Bounds on the magnetization curve of the spin-1 Heisenberg antiferromagnet on the ruby lattice, J = (1, 1/2)

Spins 1 sit on the infinite ruby lattice (3.4.6.4). Its 2D cell has six sites (A1 to A6), and A4(0,1) is A4 shifted by (0,1) cells. Each cell's twelve bonds form two symmetry classes:
class 1, J₁ = 1: A1–A3, A1–A6, A2–A4, A2–A5, A3–A6, A4–A5 (making triangles)
class 2, J₂ = 1/2: A1–A2, A1–A4(0,1), A2–A3(−1,0), A3–A5(0,1), A4–A6(−1,0), A5–A6 (making hexagons)
H = Σ J Sᵢ·Sⱼ − h Σ Sᶻᵢ counts each bond once, with ħ = 1. Bound the ground-state energy per site e at every h ≥ 0, and the field h* at which all spins become polarized.

Decimal bounds and ranges are rounded outwards (lower ends down, upper ends up). Gaps come from the rounded bounds.

Let c₁, c₂ be the mean of ⟨S·S⟩ over each class, and m that of ⟨Sᶻ⟩. Then e = c₁ + (1/2)c₂ − hm. A piece with total spin T has Tᶻ ≤ T, so any rising line under its levels, plotted against T, is an operator inequality in Tᶻ. Averaged over the piece's symmetry copies, it holds for these means in any state. S₁, S₂, … are a piece's spins as listed, and a sum of spins shares its letter with its quantum number.

The bond A1–A3 has levels −2, −1, 1 at T = 0, 1, 2, so c₁ ≥ max[−2, 2m − 2, 4m − 3].
The bond A1–A2 likewise gives c₂ ≥ max[−2, 2m − 2, 4m − 3].
(a) On the triangle {A1, A3, A6}, T = S₁+S₂+S₃ gives S₁·S₂ + S₁·S₃ + S₂·S₃ = (1/2)T(T+1) − 3. Its lowest level for each T is −3, −2, 0, 3 at T = 0, 1, 2, 3, and Tᶻ averages to 3m. So
  3c₁ ≥ max[−3, 3m − 3, 6m − 4, 9m − 6].
(b) On the 5-site piece {A1, A2, A4(0,1), A3, A6}, K = S₄+S₅, L = S₂+S₃+K and T = S₁+L give 2S₁·L + S₄·S₅ = T(T+1) − L(L+1) + (1/2)K(K+1) − 4. Its lowest level for each T is −6, −8, −9, −9, −1, 9 at T = 0, 1, 2, 3, 4, 5, and Tᶻ averages to 5m. So
  5c₁ + 4c₂ ≥ max[−9, 40m − 33, 50m − 41].

Minimizing e under these, with c₁ ≤ 1, c₂ ≤ 1 and |m| ≤ 1, gives a broken line:
h | optimal c₁, c₂ | optimal m | e ≥
0 to 3/8 | −1, −1 | 0 | −3/2
3/8 to 2 | −9/13, −18/13 | 4/13 | −18/13 − (4/13)h
2 to 3 | −2/3, −4/3 | 1/3 | −4/3 − (1/3)h
3 to 4 | −1/3, −1 | 1/2 | −5/6 − (1/2)h
4 to 5 | 0, −1/3 | 2/3 | −1/6 − (2/3)h
above 5 | 1, 1 | 1 | 3/2 − h
As e is concave in h, and its slope is at least −1, only the corners need proof, each by a positive combination of the inequalities. For example:
  h = 0: e = (3/8)c₁ + (1/8)(5c₁ + 4c₂) ≥ −3/8 − 9/8 = −3/2
  h = 3: e = (1/2)(c₂ − 2m) + (c₁ − 2m) ≥ −1 − 4/3 = −7/3
  h = 5: e = (1/2)(c₂ − 4m) + (c₁ − 3m) ≥ −3/2 − 2 = −7/2

Trial states give upper bounds. In the cone state the spins have azimuth 0° at A1, 180° at A2, 120° at A3, 300° at A4, 60° at A5, 240° at A6, advancing by 120° and 240° per cell along the axes, and one polar angle θ. So e ≤ −sin²θ + (3/2) cos²θ − h cos θ, which is least at cos θ = (1/5)h, up to 1.
State 1 has each class-1 triangle at its lowest level with T = Tᶻ = 0: c₁ = −1, c₂ = 0 and m = 0, so e ≤ −1.
State 2 has all spins up: c₁ = 1, c₂ = 1 and m = 1, so e ≤ 3/2 − h.

The pieces are added one at a time below. Gaps are relative to 1.000, the size of the trial energy at h = 0. The last column is what the inequalities allow once e is at most the trial energy, before that is rounded.
h | e ≥ from bonds | with (a) | with (b) | e ≤ | gap | m over its saturated value
0 | −3.000 | −2.000 | −1.500 | −1.000 (state 1) | 50% | ≤ 0.45
1 | −3.000 | −2.000 | −1.693 | −1.100 (cone) | 59% | ≤ 0.58
2 | −3.000 | −2.000 | −2.000 | −1.400 (cone) | 60% | ≤ 0.70
3 | −3.000 | −2.334 | −2.334 | −1.900 (cone) | 43% | 0.15 to 0.80
4 | −3.500 | −2.834 | −2.834 | −2.600 (cone) | 23% | 0.30 to 0.90

Above h = 5 the lower bound equals the polarized state's energy, so h* ≤ 5. The cone is lower than that state up to h = 5. So h* = 5 exactly.